The mixture A₄B in a two-dimensional trap, with Coulomb forces

Four bosons A of mass 6 and one particle B of mass 1 move in ℝ², each with p²/2m + ½mx² (ħ = ω = 1). A pair at distance r has V = 0.25/r for AA and V = 0.25/r for AB. E is the ground-state energy.

Bounds, including those on the pairs' levels, are rounded outwards (lower ones down, upper ones up). The gap and its percentage come from the printed numbers.

The total mass is 24 + 1 = 25. Post's identity makes H − 1 a sum of pair terms ½wp² + ½kr² + V, with k = mm′/25 and w = (m + m′)²/(25mm′). Bazley's projection certifies their levels.
pair | number | k | w | √(wk) | first order | level ≥
AA | 6 | 36/25 | 4/25 | 0.4800 | 0.4800 + 0.7675 | 1.0633
AB | 4 | 6/25 | 49/150 | 0.2800 | 0.2800 + 0.4102 | 0.5973
So E ≥ 1 + 6 × 1.0633 + 4 × 0.5973 = 9.7690.

The internal kinetic energy of A₄ can be reshared, since any normalized mix of pᵢ − P/N, pⱼ − P′/N′ and two species' relative momentum is conjugate to r, with P and P′ their total momenta. A share s from N bosons of total mass M gives like pairs w = 4s/M, and n unlike pairs √w = Σ√(s(N − 1)²/Mn) + √((M + M′)²/25MM′n). A gives 0.96 (was 24/25) to AA and 0.04 (was 1/25) to AB (0.34 s to optimize).
pair | w, rounded down | √(wk) | first order | level ≥
AA | 0.96 × 1/6 ≥ 0.16000 | 0.4800 | 0.4800 + 0.7675 | 1.0633
AB | [√(0.04 × 3/32) + √(25/96)]² ≥ 0.32666 | 0.2800 | 0.2800 + 0.4102 | 0.5973
Now E ≥ 1 + 6 × 1.0633 + 4 × 0.5973 = 9.7690.

From above take exp(−½Σar²), with a = 0.81 for AA and 0.14 for AB. A pair has ⟨r²⟩ = R and ⟨1/r⟩ = √(π/R), where R is its resistance in a network of conductances a. Modes within A have stiffness 4 × 0.81 + 1 × 0.14 = 3.38. Energies are rounded up.
pair | R | (1/2)a(1/m + 1/m′) | (1/2)kR | ⟨V⟩ | all such pairs
AA | 2/3.38 ≈ 0.5917 | 0.1350 | 0.4261 | 0.5761 | 6.8232
AB | (3/4)/3.38 + 1/0.5600 ≈ 2.008 | 0.0817 | 0.2410 | 0.3128 | 2.5420
With the centre of mass, E ≤ 10.3652.

So 9.7690 ≤ E ≤ 10.3652. The gap 0.5962 is 13% of the trial state's Σ|⟨V⟩| = 4.71, and resharing gained nothing. Gaussians of the unrounded widths overshoot the reshared levels by totals of 0.4446 for AA and 0.1514 for AB, leaving 0.0002 for the trial state's extra kinetic energy and rounding.

Scaling every V gives:
V for AB | A's share to AB | Post | reshared | upper
0.05/r | 0.041 | 6.166 | 6.167 | 6.204
1/r | 0.04 | 18.294 | 18.294 | 21.921